How many bosons? The ground state of the Bose–Hubbard model on an open chain of three sites

The bonds ⟨ij⟩ are 1–2, 2–3. Any number N of bosons have H = −Σ t(bᵢ†bⱼ + bⱼ†bᵢ) + Σ U nᵢ(nᵢ − 1)/2 − μN. Enclose the lowest eigenvalue E₀ for
  (a) t = 1; U = 6; μ = 0
  (b) t = 1; U = 6; μ = 3

Bounds are rounded outwards (lower ones down, upper ones up). Percentages come from the rounded numbers as printed.

(a) For positive ψ and no positive off-diagonal element, the least ratio Hψ/ψ is a lower bound (Barta). For one boson, the hopping maps (5, 7, 5) to (−7, −10, −7), so it gives each boson at least −10/7. The energy is thus at least −(10/7)N plus 6 times the number of pairs that share a site when the bosons are spread evenly. For N = 0, 1, 2, … that is 0, −10/7, −20/7, −30/7, 2/7, 34/7, 66/7, and this convex bound rises from there. Within each sector below, H is written without −μN, and E(N) is its lowest level.

Take N = 3. Use the symmetric wavefunction ψ of the N positions, labelled by the sites' occupations. A hop from a site with n bosons then carries a factor n. No off-diagonal element is positive, so by Perron–Frobenius some ground state is nonnegative and has every symmetry. Up to the site permutation (1 3), the amplitudes (with their weights) are ψ₁ on 300 (2), ψ₂ on 210 (6), ψ₃ on 201 (6), ψ₄ on 120 (6), ψ₅ on 111 (6), ψ₆ on 030 (1). The weight w counts the configurations that share an amplitude, times N!/Π nᵢ!. H is symmetric for the squared norm Σ wψ², and ⟨H⟩ = Σ wψ(Hψ)/Σ wψ². On the amplitudes, H acts as
  (Hψ)₁ = 18ψ₁ − 3ψ₂
  (Hψ)₂ = −ψ₁ + 6ψ₂ − ψ₃ − 2ψ₄
  (Hψ)₃ = −ψ₂ + 6ψ₃ − 2ψ₅
  (Hψ)₄ = −2ψ₂ + 6ψ₄ − 2ψ₅ − ψ₆
  (Hψ)₅ = −2ψ₃ − 2ψ₄
  (Hψ)₆ = −6ψ₄ + 18ψ₆
ψ = (1, 4, 8, 9, 27, 3) gives Hψ = (6, −3, −10, −11, −34, 0), with ratios of about 6, −0.75, −1.25, −1.22, −1.26, 0. The least gives E(3) ≥ −34/27 ≥ −1.2593, and ⟨H⟩ = (12 − 72 − 480 − 594 − 5508)/(2 + 96 + 384 + 486 + 4374 + 9) = −6642/5351 ≤ −1.2412. With μ that is [−1.2593, −1.2412].

Take N = 2. The amplitudes (with their weights) are ψ₁ on 200 (2), ψ₂ on 110 (4), ψ₃ on 101 (2), ψ₄ on 020 (1). Now
  (Hψ)₁ = 6ψ₁ − 2ψ₂
  (Hψ)₂ = −ψ₁ − ψ₃ − ψ₄
  (Hψ)₃ = −2ψ₂
  (Hψ)₄ = −4ψ₂ + 6ψ₄
ψ = (9, 35, 38, 18) gives Hψ = (−16, −65, −70, −32), with ratios of about −1.78, −1.86, −1.84, −1.78. The least gives E(2) ≥ −13/7 ≥ −1.8572, and ⟨H⟩ = (−288 − 9100 − 5320 − 576)/(162 + 4900 + 2888 + 324) = −7642/4137 ≤ −1.8472. With μ that is [−1.8572, −1.8472].

Every untreated N is above −1.8472 by the first list. Comparing the intervals, the ground state has N = 2.

Hence −1.8572 ≤ E₀ ≤ −1.8472, a gap of 0.54% of the trial energy's depth below the vacuum (at 0). Numerically (uncertified) E₀ ≈ −1.84727, so the lower bound has over 99% of the slack.

(b) For one boson, the hopping maps (5, 7, 5) to (−7, −10, −7), so it gives each boson at least −10/7. The energy is thus at least −(31/7)N plus 6 times the number of pairs that share a site when the bosons are spread evenly. For N = 0, 1, 2, … that is 0, −31/7, −62/7, −93/7, −82/7, −71/7, −60/7, and this convex bound rises from there.

Take N = 3. Up to the site permutation (1 3), the amplitudes (with their weights) are ψ₁ on 300 (2), ψ₂ on 210 (6), ψ₃ on 201 (6), ψ₄ on 120 (6), ψ₅ on 111 (6), ψ₆ on 030 (1). Now
  (Hψ)₁ = 18ψ₁ − 3ψ₂
  (Hψ)₂ = −ψ₁ + 6ψ₂ − ψ₃ − 2ψ₄
  (Hψ)₃ = −ψ₂ + 6ψ₃ − 2ψ₅
  (Hψ)₄ = −2ψ₂ + 6ψ₄ − 2ψ₅ − ψ₆
  (Hψ)₅ = −2ψ₃ − 2ψ₄
  (Hψ)₆ = −6ψ₄ + 18ψ₆
ψ = (1, 4, 8, 9, 27, 3) gives Hψ = (6, −3, −10, −11, −34, 0), with ratios of about 6, −0.75, −1.25, −1.22, −1.26, 0. The least gives E(3) ≥ −34/27 ≥ −1.2593, and ⟨H⟩ = (12 − 72 − 480 − 594 − 5508)/(2 + 96 + 384 + 486 + 4374 + 9) = −6642/5351 ≤ −1.2412. With μ that is [−10.2593, −10.2412].

Take N = 4. The amplitudes (with their weights) are ψ₁ on 400 (2), ψ₂ on 310 (8), ψ₃ on 301 (8), ψ₄ on 220 (12), ψ₅ on 211 (24), ψ₆ on 202 (6), ψ₇ on 130 (8), ψ₈ on 121 (12), ψ₉ on 040 (1). Now
  (Hψ)₁ = 36ψ₁ − 4ψ₂
  (Hψ)₂ = −ψ₁ + 18ψ₂ − ψ₃ − 3ψ₄
  (Hψ)₃ = −ψ₂ + 18ψ₃ − 3ψ₅
  (Hψ)₄ = −2ψ₂ + 12ψ₄ − 2ψ₅ − 2ψ₇
  (Hψ)₅ = −ψ₃ − ψ₄ + 6ψ₅ − ψ₆ − 2ψ₈
  (Hψ)₆ = −4ψ₅ + 12ψ₆
  (Hψ)₇ = −3ψ₄ + 18ψ₇ − 3ψ₈ − ψ₉
  (Hψ)₈ = −4ψ₅ − 2ψ₇ + 6ψ₈
  (Hψ)₉ = −8ψ₇ + 36ψ₉
ψ = (1, 3, 6, 9, 29, 13, 10, 38, 3) gives Hψ = (24, 20, 18, 24, 70, 40, 36, 92, 28), with ratios of about 24, 6.67, 3, 2.67, 2.41, 3.08, 3.6, 2.42, 9.33. The least gives E(4) ≥ 70/29 ≥ 2.4137, and ⟨H⟩ = (48 + 480 + 864 + 2592 + 48720 + 3120 + 2880 + 41952 + 84)/(2 + 72 + 288 + 972 + 20184 + 1014 + 800 + 17328 + 9) ≤ 2.4771. With μ that is [−9.5863, −9.5229].

Every untreated N is above −10.2412 by the first list. Comparing the intervals, the ground state has N = 3.

Hence −10.2593 ≤ E₀ ≤ −10.2412, a gap of 0.18% of the trial energy's depth below the vacuum (at 0). Numerically E₀ ≈ −10.2435, so the lower bound has 87% of the slack.